Contact forces on a line: energy bounds for ABCD with masses 3 : 1 : 3 : 2

Particles on a continuous line, at zero total momentum, have H = Σpᵢ²/2mᵢ − Σgᵢⱼ δ(xᵢ − xⱼ), with ħ = 1, masses m_A = 3, m_B = 1, m_C = 3 and m_D = 2, and couplings g_AB = 1, g_AC = −1, g_AD = 1, g_BC = 1, g_BD = 2 and g_CD = 2. Bound the bottom E of the spectrum of ABCD, and test its stability.

Bounds given as decimals are rounded outwards (lower ones down, upper ones up), and decimal values of ε down. Percentages come from the printed numbers.

Pairs. If the kinetic energy is shared out as Σaᵢⱼpᵢⱼ², with pᵢⱼ conjugate to xᵢ − xⱼ, each attractive pair contributes at least −g²/4a. With μ the reduced mass, the naive a = 1/(6μ) drops the pairs' overall motion, and Hall and Post's a = (mᵢ + mⱼ)/(2μΣm) does not. Their optimized version also mixes spectators' momenta into each pᵢⱼ (particles are numbered alphabetically). Percentages are gaps to the best upper bound, relative to its size.
The attractive pairs AB, AD, BC, BD and CD get a = (2/9, 5/36, 2/9, 1/4, 5/36) and E ≥ −9/8 − 9/5 − 9/8 − 4 − 36/5 = −61/4 (154%), or a = (8/27, 25/108, 8/27, 1/4, 25/108) and E ≥ −27/32 − 27/25 − 27/32 − 4 − 108/25 = −887/80 (85%). With p₁₂ = (p₁ − p₂)/2 + (1/306)p₃ + (1/153)p₄, p₁₄ = (p₁ − p₄)/2 − (37/228)p₂ − (55/228)p₃, p₂₃ = (p₂ − p₃)/2 − (8/61)p₁ − (25/122)p₄, p₂₄ = (p₂ − p₄)/2 − (39/232)p₁ − (7/29)p₃ and p₃₄ = (p₃ − p₄)/2 − (7/132)p₁ − (1/22)p₂, the shares can be a = (0.26263, 0.23027, 0.23893, 0.46545, 0.34929), rounded down, and E ≥ −8.096 (35%).

Orderings. Cut space into the orderings of the particles, and split each contact's g into shares y and y′ for the two orderings that meet there. In one ordering, give the particles numbers u that step up by y from left to right. Completing the squares |∂ᵢΨ + 2mᵢuᵢΨ|², with Σmu shifted to 0, absorbs those shares and leaves the energy ε = −2[Σmu² − (Σmu)²/Σm], so E ≥ min ε. One choice is y = g/2. Another is Barta's, 2mᵢuᵢ = −∂ᵢ ln ψ for ψ = exp(−Σκᵢⱼ|xᵢ − xⱼ|) with κ = μg, and then ε is ψ's local energy. Mirror images are counted together.
Here κ = 3/4 (AB), −3/2 (AC), 6/5 (AD), 3/4 (BC), 4/3 (BD) and 12/5 (CD).
ordering | ε for y = g/2 | 2mu from ψ | its ε
ABCD | −10 | −9/20, −4/3, −63/20, 74/15 | −8.661
ABDC | −181/9 | −9/20, −4/3, 2/15, 33/20 | −1.381
ACBD | −49/9 | −9/20, −93/20, 1/6, 74/15 | −9.736
ACDB | −61/9 | −9/20, −93/20, 34/15, 17/6 | −8.936
ADBC | −121/9 | −9/20, −38/15, 4/3, 33/20 | −2.981
ADCB | −10 | −9/20, −38/15, 3/20, 17/6 | −5.656
BACD | −25/9 | −17/6, 21/20, −63/20, 74/15 | −11.936
BADC | −85/9 | −17/6, 21/20, 2/15, 33/20 | −4.656
BCAD | −10/9 | −17/6, −3/20, −39/20, 74/15 | −10.736
BDAC | −31/9 | −17/6, −34/15, 69/20, 33/20 | −7.736
CABD | −49/9 | −33/20, −69/20, 1/6, 74/15 | −8.536
CBAD | −55/9 | −33/20, −4/3, −39/20, 74/15 | −8.061
Halving is limited by ABDC, where u = (0, 1/2, 3/2, 5/2) and E ≥ −2[47/2 − 11²/9] = −181/9 (235%). Barta's choice is limited by BACD, and gives E ≥ −11.936 (99%).

Best shares. Maximizing min ε, with y + y′ ≥ g at each contact, is a convex problem, whose solution is rounded here. The last column compares its multipliers with the orderings' probabilities in the best one-term trial state, each rounded so that they add up to 1.
ordering | y | ε | probability
ABCD | −0.23, 0.48, 1.21 | −6.378 | 0.091 / 0.106
ABDC | −0.29, 0.77, 0.79 | −6.308 | 0.085 / 0.150
ACBD | −0.54, 0.52, 1.1 | −6.356 | 0.082 / 0.064
ACDB | −0.55, 1.02, 0.9 | −6.356 | 0.129 / 0.108
ADBC | −0.14, 1.23, 0.06 | −6.357 | 0.073 / 0.109
ADCB | −0.29, 0.98, 0.94 | −6.344 | 0.116 / 0.130
BACD | 1.23, −0.58, 1.27 | −6.387 | 0.100 / 0.065
BADC | 1.29, 0, 0.73 | −6.346 | 0.092 / 0.092
BCAD | 1.1, −0.42, 1.29 | −6.421 | 0.065 / 0.047
BDAC | 0.91, 1, −0.45 | −6.363 | 0.072 / 0.056
CABD | −0.46, 0.53, 1.09 | −6.436 | 0.046 / 0.033
CBAD | −0.1, 0.47, 1.14 | −6.353 | 0.049 / 0.040
So E ≥ −6.436, and with six decimals in y, E ≥ −6.363 (6.1%, 0.09 s).

Upper bounds. The state exp(−Σ c × gap between neighbours) is continuous if each rate c depends only on the two groups that the gap separates, and an ordering then has weight Π1/c, as does its mirror image.
Barta's ψ has c = 9/20 (A|BCD), 17/6 (B|ACD), 33/20 (C|ABD), 74/15 (D|ABC), 107/60 (AB|CD), 51/10 (AC|BD) and 179/60 (AD|BC), and the weighted mean of its unrounded ε gives E ≤ −4.634. Rates (1.6, 2.6, 3.1, 4.4, 2.9, 4.8, 4) give −5.828, and a sum of six such terms gives −5.996 (3.5 s).

Result. The same method bounds the fragments, whose energies are the break-up thresholds. For the whole cluster, −6.363 ≤ E ≤ −5.996. The thresholds obey E(BCD) ≥ −5.131, E(ABD) ≥ −3.014, E(ACD) ≥ −2.823 and E(CD) + E(AB) ≥ −2.775, and the rest are no lower than the last, so ABCD is stable by at least 0.86.